Bounding an observable with 2-RDM conditions: 7 electrons in 6 orbitals of CH₃O···H···SCH₃ with H1 1.66 Å from O and 1.37 Å from S

The reacting complex CH₃O···H···SCH₃, with H1 1.66 Å from O and 1.37 Å from S, in a straight line. Its heavy atoms lie in the xy plane. Bond lengths in Å: O–C3 1.41. We keep 7 electrons in 6 localized ROHF/6-31G* orbitals of the doublet, and freeze the other 36. Filled in the mean field: 1 = σ(O–C3), 2 = σ(H1–S), 3 = pz(S). Half filled: 4 = p(O). Empty: 5 = σ*(H1–S), 6 = σ*(O–C3).

H = Σ h_pq E_pq + ½ Σ (pq|rs)(E_pq E_rs − δ_qr E_ps), where E_pq = a_p†a_q + b_p†b_q, and a and b annihilate up and down electrons. Our bounds are for this finite model, defined by these rounded integrals, with h_pq = h_qp, (pq|rs) = (qp|rs) = (rs|pq) and all others zero. Repulsion integrals under 4 were replaced by their mean field. All energies are in millihartree.
h11 = −3215, h22 = −2789, h33 = −2061, h44 = −2699, h55 = −2015, h66 = −1948, h12 = −30, h14 = −45, h15 = 4, h16 = −322, h24 = −62, h25 = −82, h26 = −15, h45 = 44, h56 = 12
(11|11) = 836, (11|22) = 234, (11|33) = 159, (11|44) = 634, (11|55) = 247, (11|66) = 692, (22|22) = 619, (22|33) = 387, (22|44) = 273, (22|55) = 549, (22|66) = 217, (33|33) = 463, (33|44) = 178, (33|55) = 373, (33|66) = 151, (44|44) = 743, (44|55) = 291, (44|66) = 538, (55|55) = 541, (55|66) = 227, (66|66) = 653
(14|14) = 52, (16|16) = 176, (23|23) = 25, (24|24) = 18, (25|25) = 134, (35|35) = 19, (45|45) = 22, (46|46) = 25
(11|12) = 7, (11|15) = 4, (11|16) = 103, (11|24) = 55, (11|25) = 40, (11|26) = −4, (11|45) = −73, (11|56) = 11, (22|12) = −5, (22|14) = 16, (22|15) = −7, (22|16) = 23, (22|24) = −41, (22|25) = 55, (22|26) = 11, (22|45) = 25, (33|14) = 7, (33|16) = 9, (33|24) = −36, (33|25) = −64, (33|26) = 6, (33|45) = 32, (33|56) = −4, (44|12) = 4, (44|15) = 6, (44|16) = 170, (44|24) = 66, (44|25) = 49, (44|45) = −87, (44|46) = −5, (44|56) = 11, (55|12) = −4, (55|14) = 16, (55|15) = −7, (55|16) = 32, (55|24) = −25, (55|25) = 73, (55|26) = 8, (55|45) = 20, (66|12) = 6, (66|16) = 26, (66|24) = 45, (66|25) = 35, (66|26) = −5, (66|45) = −59, (66|56) = 11
(12|14) = 5, (14|15) = −10, (14|25) = 6, (14|46) = 32, (14|56) = −7, (15|46) = −6, (16|24) = 18, (16|25) = 7, (16|45) = −29, (23|34) = −4, (23|35) = −19, (24|25) = 17, (24|45) = −15, (25|45) = −12, (25|56) = 4, (34|35) = 4, (46|56) = −5

We want two-sided bounds on A = E61, the one-electron density matrix element between σ(O–C3) and σ*(O–C3), in the lowest doublet. Which conditions matter for it? The variational 2-RDM (two-electron reduced density matrix) lower bound, or bootstrap, is a semidefinite program. Its unknowns are the one- and two-body moments (expectation values), and it minimizes ⟨H⟩ under conditions that the true state meets. The moments that it finds, the minimizer, need not be those of any state. They can be taken real, and averaged over spin rotations and the changes of orbitals' signs that leave H unchanged. For an open shell, averaging over rotations makes the program smaller but the bound weaker. We start with the sum rules ⟨N⟩ = 7, ⟨E_pq N⟩ = 7⟨E_pq⟩ and ⟨S²⟩ = ¾, and with ⟨O†O⟩ ≥ 0 for every O that removes two electrons (the P condition), adds two (Q) or moves one (G). To bound A, we minimize ⟨A⟩ or ⟨−A⟩ instead, with the ceiling ⟨H⟩ ≤ −11771.17, which is just above the energy of CI in the configurations 222100, 202120, 022102, 122101, 212110, 122011, 202210 and 220120. We build several such CI states with the help of the exact eigenvector, and pick one with a small error. At each step we try further conditions, going on to larger ones, up to a limit, if none gains much. We shortlist them by their results, and from that list keep the cheapest that narrows the range at least three quarters as much as the best. Tables also give the gain in the energy bound.

For orbital 1, say, α1 = a1†a1, β1 = b1†b1, α1′ = 1 − α1, n1 = E11, m1 = 2 − n1, q1 = n1 − 1, S1 is its spin, and z1, s1 and d1 project on zero, single and double occupation. A configuration lists the number of electrons in each orbital. We compare with a trial state, here the lowest doublet eigenvector, at −11772.233. Its main configurations, with their weights rounded down, are 222100 98.0%, 202120 0.78%, 022102 0.70%, 122101 0.22%, 212110 0.09%, 122011 0.03%. Numbers are computed in floating point unless they are called proved. Proved bounds are rounded outwards. Unproved energies and gains can be off by 1 in their last digit, as we round them so that they add up. Working uses the printed numbers, an expectation value given without working uses the unrounded moments, and a 0 may be a small number rounded.

The trial state has ⟨A⟩ = −0.0105. Adding λA to H, made Hermitian, would change its energy by λ⟨A⟩ − ½χλ² to second order, with χ = 0.71 per hartree. So actual states with a small extra energy g can shift ⟨A⟩ by about √(2χg). P, Q and G bound the energy by −11776.591, which is g = 5.421 below the ceiling, and that suggests a range of ±0.0877. Diagonalizing H + λA for all λ shows that actual doublet states within that g shift it by −0.0872 and +0.0881 at most.

Step 1. The range is −0.0981 to 0.0765, a width of 0.1746. We always look at the end that is further from the trial state's value. Here that is the lower end, the minimizer of ⟨A⟩. We show a few of the moments, rounded, in units of 10⁻⁴. We mostly pick ones that differ a lot from the trial state's, or that A or a test below depends on.
moment | meaning | trial state | minimizer
d6 | σ*(O–C3) doubly occupied | 71 | 99
z1 | σ(O–C3) empty | 71 | 97
S1·S4 | spin correlation of σ(O–C3) and p(O) | −8 | 36
S1·S6 | spin correlation of σ(O–C3) and σ*(O–C3) | 1 | −45
S4·S6 | spin correlation of p(O) and σ*(O–C3) | −14 | −60
E61 | an electron from σ(O–C3) to σ*(O–C3) | −105 | −981
E61n6 | an electron from σ(O–C3) to σ*(O–C3), times electrons in σ*(O–C3) | 10 | 99
Against the trial state, the minimizer changes the terms of H that move no electrons by +11.29. Among the others, it saves most on moving an electron from σ(O–C3) to σ*(O–C3) (−3.91), then a pair from σ(O–C3) to σ*(O–C3) (−1.49), then two electrons from σ(O–C3) and p(O) to σ*(H1–S) and σ*(O–C3) (−1.42).

In the first two steps we search separately for broken equations ⟨[H, E_pq]⟩ = 0, and may reserve a numbered test for one of them, even if other kinds of test promise more. To find the other numbered tests, we scan thousands of simple inequalities at the minimizer, and pick a few that it breaks, favouring short ones with a large estimated gain.

(1) An eigenstate's energy doesn't change to first order when σ(O–C3) is rotated into σ*(O–C3), so ⟨[H, E61]⟩ = 0. We write out the commutator's largest terms, with the moments as plain numbers, and add the others last.
⟨[H, E61]⟩ = ⟨1329 E61 − 77 E61² − 391 E61n6 − 102 m1 − 208 E61m1 − 2 + 206 z1 + …⟩ = 1329(−0.0981) − 77(−0.1759) − 391(0.0099) − 102(0.0256) − 208(0.0098) − 2 + 206(0.0097) + 3.12 ≈ −122.23, which is impossible.

(2) The spin of σ*(O–C3) can't pair fully with σ(O–C3) and p(O) at once. They have spin j ≤ 1, and its product with a spin ½ is at least −(j + 1)/2. So S6·(S1 + S4) ≥ −s6.
⟨s6 + S1·S6 + S4·S6⟩ = 61 + (−45) + (−60) = −44, which is impossible. The trial state gives 14.9.

(3) The spin of p(O) can couple to σ(O–C3) only while that holds one electron, and S1·S4 is −¾ in a singlet and ¼ in a triplet. So S1·S4 ≤ ¼ s1.
⟨¼ s1 − S1·S4⟩ = ¼(62) − 36 = −20.5, which is impossible. The trial state gives 14.7.

Erdahl's T1 condition is ⟨O†O + OO†⟩ ≥ 0 for any sum O of products of three annihilators. The three-body terms cancel. T2 is like T1, but for products of a creator followed by two annihilators. T2′ extends T2 by letting each of its two squares add its own single annihilators, on any of the same orbitals, to O. Braces limit O to some orbitals. Three sets in braces give the orbitals for each of O's three factors. Doublet or quartet limits O to that spin. We can ask that a few orbitals have a positive reduced density matrix, with only the electron numbers and spins that the other orbitals can complete. Its higher moments are new unknowns, shared with any other condition on those orbitals. The Brillouin conditions are ⟨[H, E_pq]⟩ = 0, which holds in any eigenstate.
A condition's cost is its number of Lagrange multipliers: one for an equation or inequality, and r(r + 1)/2 for each spin block with r rows, which makes 2034 for P, Q and G.
To search for good orbitals for a type of condition, we estimate the gains of many choices for the end that we look at, solve with up to three of the most promising, and list the best for that end. Other candidates may just take the orbitals of a numbered test. In all we solve with 13 conditions, and list 8.
condition | cost | energy gain | least ⟨A⟩ | greatest ⟨A⟩ | width
(1) alone | 1 | 0.000 | −0.0238 | 0.0002 | 0.0240
Brillouin conditions | 15 | 0.000 | −0.0211 | −0.0039 | 0.0172
density matrix of {1,4} | 15 | 0.017 | −0.0966 | 0.0748 | 0.1714
(3) for every choice of orbitals | 30 | 0.058 | −0.0957 | 0.0744 | 0.1701
T1 on {1,4,6} | 37 | 1.981 | −0.0795 | 0.0600 | 0.1395
(2) for every choice of orbitals | 60 | 0.085 | −0.0948 | 0.0714 | 0.1662
quartet T2 on {1,4,5,6}†{1,6}{4,6} | 78 | 1.476 | −0.0849 | 0.0645 | 0.1494
T2′ on {1,4} | 81 | 0.017 | −0.0975 | 0.0748 | 0.1723
The Brillouin conditions close 0% of the energy gap, but 90% of the range. We keep (1) alone.

Step 2. We look at the lower end, the minimizer of ⟨A⟩.
moment | meaning | trial state | minimizer
q4 | excess electrons in p(O) | 2 | 189
m2n5 | holes in σ(H1–S) times electrons in σ*(H1–S) | 337 | 413
E61 | an electron from σ(O–C3) to σ*(O–C3) | −105 | −238
E61² | a pair from σ(O–C3) to σ*(O–C3) | −1674 | −2184
E42n4 | an electron from σ(H1–S) to p(O), times electrons in p(O) | 106 | 649

(4) An eigenstate's energy doesn't change to first order when p(O) is rotated into σ(H1–S), so ⟨[H, E24]⟩ = 0.
⟨[H, E24]⟩ = ⟨66 − 66 s4 − 434 E42n4 − 135 E42 − 147 E61E42 + 129 E42E54 + 12 E52² + …⟩ = 66 − 66(0.9799) − 434(0.0649) − 135(0.0637) − 147(−0.0502) + 129(0.055) + 12(−0.1934) + (−2.94) ≈ −26.23, which is impossible.

(5) X = m2 + m3 − n5, or 4 less the electrons in σ(H1–S), pz(S) and σ*(H1–S), takes integer values, so X² ≥ X.
⟨X⟩ = ⟨m2 + m3 − n5⟩ = 262 + 158 − 223 = 197
⟨X²⟩ = ⟨m2 + m3 + n5 + 2 z2 + 2 z3 + 2 d5 + 2 m2m3 − 2 m2n5 − 2 m3n5⟩ = 262 + 158 + 223 + 2(103) + 2(10) + 2(107) + 2(20) − 2(413) − 2(77) = 143
⟨½X(X − 1)⟩ = ½(143) − ½(197) = −27, which is impossible. The trial state gives 4.8.

We solve with 10 conditions, and list 7.
condition | cost | energy gain | least ⟨A⟩ | greatest ⟨A⟩ | width
(5) alone | 1 | 0.009 | −0.0236 | 0.0002 | 0.0238
(4) alone | 1 | 0.000 | −0.0226 | −0.0007 | 0.0219
Brillouin conditions | 15 | 0.000 | −0.0211 | −0.0039 | 0.0172
T2 on {4,6} | 39 | 0.069 | −0.0236 | 0.0002 | 0.0238
T1 on {6}{1,4}{1,2,4,6} | 61 | 1.213 | −0.0212 | −0.0003 | 0.0209
density matrix of {2,3,5} | 104 | 0.109 | −0.0235 | 0.0002 | 0.0237
T2′ on {1,6}†{4}{1,6} | 115 | 2.211 | −0.0194 | −0.0011 | 0.0183
We keep the Brillouin conditions.

Step 3. We look at the lower end, the minimizer of ⟨A⟩.
moment | meaning | trial state | minimizer
m3 | holes in pz(S) | 5 | 262
m1n6 | holes in σ(O–C3) times electrons in σ*(O–C3) | 311 | 634
m3n5 | holes in pz(S) times electrons in σ*(H1–S) | 10 | 113
E61 | an electron from σ(O–C3) to σ*(O–C3) | −105 | −211
E61² | a pair from σ(O–C3) to σ*(O–C3) | −1674 | −2260

(6) This tests the amplitude for moving an electron from σ(O–C3) to σ*(O–C3) with the T1 operators u = a1b4a6, v = a1b1a4 and w = a4a6b6, writing (u,v) for ⟨u†v + vu†⟩.
(u,u) = ⟨α1β4α6 + α1′β4′α6′⟩ = ⟨¼ m1 + ¼ n6 − ¼ m1q4 − ¼ m1n6 + ¼ q4n6 − ⅓ S1·S4 + ⅓ S1·S6 − ⅓ S4·S6⟩ = ¼(319) + ¼(332) − ¼(9) − ¼(634) + ¼(−43) − ⅓(−4) + ⅓(−2) − ⅓(−31) = 2.25
(v,v) = ⟨α1β1α4 + α1′β1′α4′⟩ = ⟨½ − ½ m1 + ½ q4 + z1 − ½ m1q4⟩ = 5000 − ½(319) + ½(245) + 154 − ½(9) = 5112.5
(w,w) = ⟨α4α6β6 + α4′α6′β6′⟩ = ⟨½ − ½ q4 − ½ n6 + d6 + ½ q4n6⟩ = 5000 − ½(245) − ½(332) + 164 + ½(−43) = 4854
(u,v) = ⟨a6†b4†b1a4⟩ = ⟨⅙ E61 + ⅙ E61q4 + ⅓ E41E64⟩ = ⅙(−211) + ⅙(−66) + ⅓(−1095) ≈ −411
(u,w) = ⟨−a4†b6†b4a1⟩ = ⟨−⅙ E61 − ⅙ E61q4 − ⅓ E41E64⟩ = −⅙(−211) − ⅙(−66) − ⅓(−1095) ≈ 411
(v,w) = ⟨a6†b6†b1a1⟩ = ⟨½ E61²⟩ = ½(−2260) = −1130
For O = 16u + v − w, (O,O) = 256(2.25) + 5112.5 + 4854 + 32(−411) − 32(411) − 2(−1130) = −13501.5, which is impossible. The trial state gives 2235.

(7) An odd number of electrons in σ(H1–S), pz(S) and σ*(H1–S) leaves a net spin. With Y = m2 + m3 − n5 − 1 and T = S2 − S3 + S5, Y + 2Tz is odd, so its square is at least 1, and averaging over rotations gives 3Y² + 4T² ≥ 3.
⟨Y²⟩ = ⟨1 − m2 − m3 + 3 n5 + 2 z2 + 2 z3 + 2 d5 + 2 m2m3 − 2 m2n5 − 2 m3n5⟩ = 10000 − 233 − 262 + 3(237) + 2(106) + 2(10) + 2(114) + 2(27) − 2(429) − 2(113) = 9646
⟨T²⟩ = ⟨¾ s2 + ¾ s3 + ¾ s5 − 2 S2·S3 + 2 S2·S5 − 2 S3·S5⟩ = ¾(22) + ¾(243) + ¾(10) − 2(5) + 2(4) − 2(12) ≈ 180
⟨3Y² + 4T² − 3⟩ = 3(9646) + 4(180) − 30000 = −342, which is impossible. The trial state gives 132.

A triangle inequality says that the probabilities of an occupation pattern on three spin orbitals and of its opposite have a nonnegative sum.
We solve with 13 conditions, and list 9.
condition | cost | energy gain | least ⟨A⟩ | greatest ⟨A⟩ | width
density matrix of {4,6} | 15 | 0.069 | −0.0206 | −0.0039 | 0.0167
T1 on {1,4,6} | 37 | 1.993 | −0.0172 | −0.0042 | 0.0130
quartet T2 on {1,4,6} | 45 | 1.321 | −0.0190 | −0.0041 | 0.0149
(7) for every choice of orbitals | 60 | 0.040 | −0.0205 | −0.0039 | 0.0166
(6) for every choice of orbitals | 60 | 0.926 | −0.0189 | −0.0039 | 0.0150
T2′ on {1,6}†{4}{4,6} | 81 | 0.410 | −0.0200 | −0.0039 | 0.0161
density matrix of {2,3,5} | 104 | 0.118 | −0.0203 | −0.0039 | 0.0164
T1 on {1,6}{4,6}{1,2,4} | 130 | 2.083 | −0.0169 | −0.0044 | 0.0125
all triangle inequalities | 440 | 0.129 | −0.0201 | −0.0040 | 0.0161
We keep T1 on {1,4,6}.

Step 4. We look at the lower end, the minimizer of ⟨A⟩.
moment | meaning | trial state | minimizer
n6 | electrons in σ*(O–C3) | 170 | 320
m1n6 | holes in σ(O–C3) times electrons in σ*(O–C3) | 311 | 559
S2·S3 | spin correlation of σ(H1–S) and pz(S) | 0 | 15
E61 | an electron from σ(O–C3) to σ*(O–C3) | −105 | −172
E61² | a pair from σ(O–C3) to σ*(O–C3) | −1674 | −2201

(8) An odd number of electrons in σ(O–C3), p(O) and σ*(O–C3) leaves a net spin. With Y = m1 + q4 − n6 and T = S1 + S4 + S6, Y + 2Tz is odd, so 3Y² + 4T² ≥ 3.
⟨Y²⟩ = ⟨1 + m1 + n6 + 2 z1 − s4 + 2 d6 + 2 m1q4 − 2 m1n6 − 2 q4n6⟩ = 10000 + 281 + 320 + 2(125) − 9942 + 2(140) + 2(−15) − 2(559) − 2(0) = 41
⟨T²⟩ = ⟨¾ s1 + ¾ s4 + ¾ s6 + 2 S1·S4 + 2 S1·S6 + 2 S4·S6⟩ = ¾(30) + ¾(9942) + ¾(39) + 2(−14) + 2(−2) + 2(−28) ≈ 7420
⟨3Y² + 4T² − 3⟩ = 3(41) + 4(7420) − 30000 = −197, which is impossible. The trial state gives 13.7.

(9) While pz(S) holds one electron, the other orbitals have spin 0 or 1, to make ½ in all. Then S3·S = ½(S² + S3² − (S − S3)²) is ¾ or −¼. So S3·S ≤ ¾ s3.
⟨S3·S⟩ = ⟨¾ s3 + S1·S3 + S2·S3 + S3·S4 + S3·S5 + S3·S6⟩ = ¾(76) + 3 + 15 + 6 + 6 + 11 = 98
⟨¾ s3 − S3·S⟩ = ¾(76) − 98 = −41, which is impossible. The trial state gives 0.

We solve with 25 conditions, and list 10. From a long list like this one we also drop some at random, but never the best of all for that end.
condition | cost | energy gain | least ⟨A⟩ | greatest ⟨A⟩ | width
(9) alone | 1 | 0.056 | −0.0170 | −0.0043 | 0.0127
(9) for every choice of orbitals | 6 | 0.105 | −0.0169 | −0.0043 | 0.0126
T1 on {2,4,5} | 37 | 0.131 | −0.0170 | −0.0044 | 0.0126
(8) for every choice of orbitals | 60 | 0.189 | −0.0168 | −0.0043 | 0.0125
T2′ on {4,5} | 81 | 0.053 | −0.0171 | −0.0043 | 0.0128
density matrix of {1,4,6} | 104 | 0.314 | −0.0165 | −0.0045 | 0.0120
T2 on {2,4,5} | 423 | 0.468 | −0.0165 | −0.0046 | 0.0119
density matrix of {1,4,5,6} | 846 | 1.465 | −0.0153 | −0.0063 | 0.0090
T1 on {1,2,4,5,6} | 875 | 1.373 | −0.0152 | −0.0059 | 0.0093
T2′ on {1,3,4,6}†{2,4}{4,5} | 898 | 0.532 | −0.0163 | −0.0048 | 0.0115
We keep the density matrix of {1,4,5,6}.

Step 5. We look at the lower end, the minimizer of ⟨A⟩.
moment | meaning | trial state | minimizer
m1 | holes in σ(O–C3) | 171 | 282
n6 | electrons in σ*(O–C3) | 170 | 282
z2 | σ(H1–S) empty | 83 | 96
E61 | an electron from σ(O–C3) to σ*(O–C3) | −105 | −153
E61² | a pair from σ(O–C3) to σ*(O–C3) | −1674 | −2148

(10) W = S2·S4 − 3 S2·S6 vanishes unless σ(H1–S) has an unpaired electron. If only orbital 4 has one too, W ≥ −¾, and if only 6 has, W ≥ −¾. If both have, W is −½ in the quartet and ½ ± ½√13 in the doublets. So, rounding down, W ≥ −(11/8) s2.
⟨(11/8) s2 + S2·S4 − 3 S2·S6⟩ = (11/8)(9) + (−7) − 3(5) ≈ −9.6, which is impossible. The trial state gives 16.1.

We solve with 28 conditions, and list 10.
condition | cost | energy gain | least ⟨A⟩ | greatest ⟨A⟩ | width
(10) alone | 1 | 0.000 | −0.0153 | −0.0063 | 0.0090
T2 on {2,4} | 39 | 0.003 | −0.0153 | −0.0063 | 0.0090
density matrix of {2,4,6} | 104 | 0.077 | −0.0151 | −0.0063 | 0.0088
T1 on {2,3,4,5} | 220 | 0.353 | −0.0147 | −0.0067 | 0.0080
density matrix of {1,2,4,5} | 846 | 0.652 | −0.0142 | −0.0071 | 0.0071
T1 on {1,2,4,5,6} | 875 | 0.376 | −0.0145 | −0.0068 | 0.0077
density matrices of {1,2,4,5} and {2,3,4,5} | 1692 | 0.710 | −0.0140 | −0.0071 | 0.0069
T2 on {1,2,4,5} | 2380 | 0.407 | −0.0146 | −0.0068 | 0.0078
all of T1 | 2695 | 0.565 | −0.0142 | −0.0070 | 0.0072
T2′ on {1,2,4,5}†{2,4,6}{1,2,4,5,6} | 5131 | 0.603 | −0.0142 | −0.0071 | 0.0071
We keep the density matrix of {1,2,4,5}.

For comparison, we add whole conditions to P, Q and G in place of ours.
condition | cost | energy gap | width | width with the Brillouin conditions too
all of T1 | 2695 | 0.728 | 0.1008 | 0.0085
all of T2′ | 30201 | 0.044 | 0.0793 | 0.0064

For the member of the multiplet with Sz = S, which S₊ annihilates, instead of the average over rotations, P, Q and G alone would cost 5772 and leave an energy gap of 0.885.

For the conditions that we kept, the Lagrange multipliers write A and −A as constants plus terms with nonnegative expectation values (sum-of-squares certificates, too long to print). Rounding them and the trial state, checking in exact arithmetic and rounding the result outwards proves −0.0142 ≤ ⟨A⟩ ≤ −0.0070.